Ground-state phase diagram of the Ising model on the edge-centred cubic lattice

The infinite edge-centred cubic lattice consists of the integer points (x, y, z) with no odd coordinate (type A) or one (type B), with metric R² = x² + y² + z². Each site has a spin σ = ±1, and H = Σ J σᵢσⱼ, counting each pair once, with couplings labelled by symmetry class.

class | R² | example | pairs per site
1 | 1 | (0,0,0) to (1,0,0), A–B | 3/2
2 | 2 | (1,0,0) to (0,1,0), B–B | 3
3 | 4 | (0,1,0) to (2,1,0), B–B, no site at its midpoint | 3/2
3′ | 4 | (0,0,0) to (2,0,0), A–A | 3/4

Bound the ground-state energy per site, E₀, for all real J₁, J₂, J₃ and J₃′.

With spatial averages C = ⟨σᵢσⱼ⟩, the energy per site is E = (3/2)J₁C₁ + 3J₂C₂ + (3/2)J₃C₃ + (3/4)J₃′C₃′. An inequality that holds in every state of a small cluster can be averaged over all the cluster's symmetry images. That makes it a linear constraint on these moments in any configuration, periodic or not. Below, a, b, c, … are the values on a cluster's sites, in order, and brackets give the classes of their pairs.

On the straight row a (0,0,0), b (1,0,0), c (2,0,0) [ab, bc in class 1; ac in 3′], ⟨(a−b+c)²⟩ = 3 − 4C₁ + 2C₃′ ≥ 1, as the sum is odd, so L₁ = 1 − 2C₁ + C₃′ ≥ 0.
On the right triangle a (0,0,0), b (1,0,0), c (0,1,0) [ab, ac in 1; bc in 2], (b+c−a)² ≥ 1 gives L₂ = 1 − 2C₁ + C₂ ≥ 0.
On (1,0,0), (0,1,0), (2,1,0) [ab, ac in 2; bc in 3], (b+c−a)² ≥ 1 gives L₃ = 1 − 2C₂ + C₃ ≥ 0.
On the sites of L₃, (a+b+c)² ≥ 1 gives L₄ = 1 + 2C₂ + C₃ ≥ 0.
On (1,0,0), (0,1,0), (0,0,1) [all pairs in class 2], (a+b+c)² ≥ 1 gives L₅ = 1 + 3C₂ ≥ 0.
On the sites of L₁, (a+b+c)² ≥ 1 gives L₆ = 1 + 2C₁ + C₃′ ≥ 0.
On the sites of L₂, (a+b+c)² ≥ 1 gives L₇ = 1 + 2C₁ + C₂ ≥ 0.
On the rectangle a (2,0,0), b (2,1,0), c (0,1,0), d (0,0,0) [ab, cd in 1; bc in 3; da in 3′], one of a = b, b ≠ c, c = d, d = a must fail. Their failure rates obey 2(1 − C₁)/2 + (1 + C₃)/2 + (1 − C₃′)/2 ≥ 1, or L₈ = 2 − 2C₁ + C₃ − C₃′ ≥ 0.
On the rectangle a (2,0,0), b (0,0,0), c (0,1,0), d (2,1,0) [bc, da in 1; cd in 3; ab in 3′], one of a = b, b ≠ c, c ≠ d, d ≠ a must fail. Their failure rates obey (1 − C₃′)/2 + 2(1 + C₁)/2 + (1 + C₃)/2 ≥ 1, or L₉ = 2 + 2C₁ + C₃ − C₃′ ≥ 0.
On (0,0,0), (2,0,0), (0,1,0) [ac in 1; ab in 3′; bc in a further class 4, with R² = 5], (b+c−a)² ≥ 1 gives 1 − C₁ − C₃′ + C₄ ≥ 0. On a (0,0,0), b (1,0,0), c (0,1,0), d (2,1,0), e (1,2,0) [ab, ac in 1; bc, bd, ce, de in 2; be, cd in 3; ad, ae in 4], ⟨(b+c+d+e−a)²⟩ = 5 − 4C₁ + 8C₂ + 4C₃ − 4C₄ ≥ 1, so 1 − C₁ + 2C₂ + C₃ − C₄ ≥ 0. Adding these two cancels C₄ and leaves L₁₀ = 2 − 2C₁ + 2C₂ + C₃ − C₃′ ≥ 0.
On (0,0,0), (2,0,0), (0,1,0) [ac in 1; ab in 3′; bc in 4], (a−b+c)² ≥ 1 gives 1 + C₁ − C₃′ − C₄ ≥ 0. On a (0,0,0), b (1,0,0), c (0,1,0), d (2,1,0), e (1,2,0) [ab, ac in 1; bc, bd, ce, de in 2; be, cd in 3; ad, ae in 4], ⟨(a+b+c+d+e)²⟩ = 5 + 4C₁ + 8C₂ + 4C₃ + 4C₄ ≥ 1, so 1 + C₁ + 2C₂ + C₃ + C₄ ≥ 0. Adding these two cancels C₄ and leaves L₁₁ = 2 + 2C₁ + 2C₂ + C₃ − C₃′ ≥ 0.
On a (0,0,0), b (1,0,0), c (2,0,0), d (0,1,0), e (0,0,1) [ab, ad, ae, bc in 1; bd, be, de in 2; ac in 3′; cd, ce in 4], ⟨(b+c+d+e−a)²⟩ = 5 − 4C₁ + 6C₂ − 2C₃′ + 4C₄ ≥ 1, so 2 − 2C₁ + 3C₂ − C₃′ + 2C₄ ≥ 0. On a (0,0,0), b (1,0,0), c (0,1,0), d (2,1,0), e (1,2,0) [ab, ac in 1; bc, bd, ce, de in 2; be, cd in 3; ad, ae in 4], ⟨(b+c+d+e−a)²⟩ = 5 − 4C₁ + 8C₂ + 4C₃ − 4C₄ ≥ 1, so 1 − C₁ + 2C₂ + C₃ − C₄ ≥ 0. Adding these two with weights 1 and 2 cancels C₄ and leaves L₁₂ = 4 − 4C₁ + 7C₂ + 2C₃ − C₃′ ≥ 0.
On a (0,0,0), b (1,0,0), c (2,0,0), d (0,1,0), e (0,0,1) [ab, ad, ae, bc in 1; bd, be, de in 2; ac in 3′; cd, ce in 4], ⟨(a+b−c+d+e)²⟩ = 5 + 4C₁ + 6C₂ − 2C₃′ − 4C₄ ≥ 1, so 2 + 2C₁ + 3C₂ − C₃′ − 2C₄ ≥ 0. On a (0,0,0), b (1,0,0), c (0,1,0), d (2,1,0), e (1,2,0) [ab, ac in 1; bc, bd, ce, de in 2; be, cd in 3; ad, ae in 4], ⟨(a+b+c+d+e)²⟩ = 5 + 4C₁ + 8C₂ + 4C₃ + 4C₄ ≥ 1, so 1 + C₁ + 2C₂ + C₃ + C₄ ≥ 0. Adding these two with weights 1 and 2 cancels C₄ and leaves L₁₃ = 4 + 4C₁ + 7C₂ + 2C₃ − C₃′ ≥ 0.
On a (0,0,0), b (1,0,0), c (2,0,0), d (2,1,0), e (1,2,0), f (0,0,1) [ab, af, bc, cd in 1; bd, bf, de in 2; be in 3; ac in 3′; ad, ae, ce, cf in 4; df, ef in a further class 5, with R² = 6], ⟨(2b+d+f−a−c−e)²⟩ = 9 − 12C₁ + 6C₂ − 4C₃ + 2C₃′ ≥ 1, so L₁₄ = 4 − 6C₁ + 3C₂ − 2C₃ + C₃′ ≥ 0.
On the sites of L₁₄, ⟨(a+2b+c+d−e+f)²⟩ = 9 + 12C₁ + 6C₂ − 4C₃ + 2C₃′ ≥ 1, so L₁₅ = 4 + 6C₁ + 3C₂ − 2C₃ + C₃′ ≥ 0.

These, with the obvious 1 − C₃ ≥ 0 and 1 − C₃′ ≥ 0, enclose a polytope with 20 vertices. As E is linear, its least value at a vertex bounds E₀ from below.

vertex | k with Lₖ = 0 | C₁ | C₂ | C₃ | C₃′ | E
I | 1, 2, 3, 8, 14 | 1 | 1 | 1 | 1 | (6J₁ + 12J₂ + 6J₃ + 3J₃′)/4
II | 2, 5, 14 | 1/3 | −1/3 | 1 | 1 | (2J₁ − 4J₂ + 6J₃ + 3J₃′)/4
III | 5, 7, 15 | −1/3 | −1/3 | 1 | 1 | (6J₃ + 3J₃′ − 2J₁ − 4J₂)/4
IV | 3, 6, 7, 9, 15 | −1 | 1 | 1 | 1 | (12J₂ + 6J₃ + 3J₃′ − 6J₁)/4
V | 2, 5, 10, 12 | 1/3 | −1/3 | 1/3 | 1 | (2J₁ − 4J₂ + 2J₃ + 3J₃′)/4
VI | 1, 2, 5, 14 | 1/3 | −1/3 | 1/3 | −1/3 | (2J₁ − 4J₂ + 2J₃ − J₃′)/4
VII | 1, 3, 6 | 0 | 1 | 1 | −1 | (12J₂ + 6J₃ − 3J₃′)/4
VIII | 3, 4, 8, 9, 10, 11 | 0 | 0 | −1 | 1 | (3J₃′ − 6J₃)/4
IX | 1, 3, 4, 6 | 0 | 0 | −1 | −1 | (−6J₃ − 3J₃′)/4
X | 1, 5, 6, 14, 15 | 0 | −1/3 | 1 | −1 | (6J₃ − 4J₂ − 3J₃′)/4
XI | 5, 7, 11, 13 | −1/3 | −1/3 | 1/3 | 1 | (2J₃ + 3J₃′ − 2J₁ − 4J₂)/4
XII | 5, 6, 7, 15 | −1/3 | −1/3 | 1/3 | −1/3 | (2J₃ − 2J₁ − 4J₂ − J₃′)/4
XIII | 1, 2, 3, 4, 8, 10, 12 | 1/2 | 0 | −1 | 0 | (3J₁ − 6J₃)/4
XIV | 1, 2, 4, 5, 12 | 1/3 | −1/3 | −1/3 | −1/3 | (2J₁ − 4J₂ − 2J₃ − J₃′)/4
XV | 4, 5, 10, 11, 12, 13 | 0 | −1/3 | −1/3 | 1 | (3J₃′ − 4J₂ − 2J₃)/4
XVI | 1, 4, 5, 6 | 0 | −1/3 | −1/3 | −1 | (−4J₂ − 2J₃ − 3J₃′)/4
XVII | 4, 5, 6, 7, 13 | −1/3 | −1/3 | −1/3 | −1/3 | (−2J₁ − 4J₂ − 2J₃ − J₃′)/4
XVIII | 3, 4, 6, 7, 9, 11, 13 | −1/2 | 0 | −1 | 0 | (−3J₁ − 6J₃)/4
XIX | 2, 8, 10 | 1/2 | 0 | 0 | 1 | (3J₁ + 3J₃′)/4
XX | 7, 9, 11 | −1/2 | 0 | 0 | 1 | (3J₃′ − 3J₁)/4

Periodic structures realize these:
I: σ = +1 everywhere.
II: σ = −1 only where z ≡ 1 mod 2 (4-site cell).
III: σ = −1 only where x + y ≡ 0 mod 2 (4-site cell).
IV: σ = −1 on type A and σ = +1 on type B.
V: σ = +1 only at (0,1,0), (1,0,2), with periods (2,0,0), (0,2,0), (0,0,4) (8-site cell).
VI: σ = −1 only at (0,0,0), (1,0,0), (0,0,1), (0,0,3), with periods (2,0,0), (0,2,2), (0,2,−2) (8-site cell).
VII: σ = −1 only where x + y + z ≡ 0 mod 4 (8-site cell).
VIII: σ = +1 only where x − y + z ≡ 1 mod 4 (8-site cell).
IX: σ = −1 only where x − y + z ≡ 0, 3 mod 4 (8-site cell).
X: σ = −1 only at (0,0,0), (0,0,1), (0,0,3), with periods (2,2,0), (2,0,2), (0,2,2) (8-site cell).
XI: σ = −1 only at (0,1,0), (0,0,1), (1,0,2), (0,0,3), with periods (2,0,0), (0,2,0), (0,0,4) (8-site cell).
XII: σ = −1 only at (0,0,0), (0,1,0), (1,0,2), (0,1,2), with periods (2,0,0), (0,2,2), (0,2,−2) (8-site cell).
XIII: σ = −1 only at (0,0,0), (1,0,0), (3,0,0), (0,1,0), (0,3,0), (0,0,1), (0,0,3), with periods (2,2,2), (2,−2,2), (−2,2,2) (16-site cell).
XIV: σ = −1 only at (0,0,0), (0,1,0), (0,2,0), (1,2,0), (0,3,0), (0,0,1), (1,2,2), (0,0,3), with periods (2,0,2), (2,0,−2), (0,4,0) (16-site cell).
XV: σ = +1 only at (0,1,0), (0,3,0), (0,0,1), (1,0,2), (1,2,2), (0,0,3), with periods (2,2,0), (2,−2,0), (2,0,4) (16-site cell).
XVI: σ = −1 only at (0,0,0), (1,2,0), (0,3,0), (0,0,1), (0,1,2), (0,2,2), (1,2,2), (0,0,3), with periods (2,0,2), (2,0,−2), (0,4,0) (16-site cell).
XVII: σ = −1 only at (0,0,0), (0,2,0), (1,2,0), (0,0,1), (0,1,2), (1,2,2), (0,3,2), (0,0,3), with periods (2,0,2), (2,0,−2), (0,4,0) (16-site cell).
XVIII: σ = +1 only at (0,0,0), (2,1,0), (1,2,0), (2,0,1), (0,2,1), (1,0,2), (0,1,2), with periods (2,2,2), (2,−2,2), (−2,2,2) (16-site cell).
XIX: σ = −1 only at (1,2,0), (3,2,0), (0,0,1), (2,1,2), (2,3,2), (0,0,3), with periods (4,0,0), (0,4,0), (0,0,4) (32-site cell).
XX: σ = +1 only at (0,0,0), (2,0,0), (0,2,0), (1,2,0), (2,2,0), (3,2,0), (0,0,1), (0,0,2), (2,0,2), (2,1,2), (0,2,2), (2,2,2), (2,3,2), (0,0,3), with periods (4,0,0), (0,4,0), (0,0,4) (32-site cell).

As all 20 are realized, the bound is always exact. A realized vertex is a ground state wherever no adjacent vertex (in brackets) is lower, for example:
XVIII: 4J₂ + 4J₃ + J₃′ ≥ J₁ (IV), J₁ + J₃′ ≥ 0 (VIII), J₁ ≥ J₃′ (IX), J₁ + 8J₃ + 3J₃′ ≥ 4J₂ (XI), 3J₁ + 4J₃ + 3J₃′ ≥ 4J₂ (XV), J₁ + 4J₃ ≥ 4J₂ + J₃′ (XVII), 2J₃ + J₃′ ≥ 0 (XX).
XIX: J₁ + 4J₂ + 2J₃ ≥ 0 (I), 2J₃ ≥ J₁ + 4J₂ (V), J₁ + 2J₃ ≤ 0 (VIII), 2J₃ + J₃′ ≤ 0 (XIII).
XX: 4J₂ + 2J₃ ≥ J₁ (IV), J₁ ≥ 2J₃ (VIII), J₁ + 2J₃ ≥ 4J₂ (XI), 2J₃ + J₃′ ≤ 0 (XVIII).

The last table starts from the box in which each moment has its own range, and admits the Lₖ by cluster size. It counts the region's vertices and those that a structure realizes. The searches whose results were kept took 0.9 s.

inequalities | vertices | realized | relative volume
none | 16 | 2 | 6.74
up to 3 sites | 18 | 12 | 1.05
up to 4 sites | 17 | 13 | 1.02
up to 5 sites | 20 | 18 | 1.01
up to 6 sites | 20 | 20 | 1.00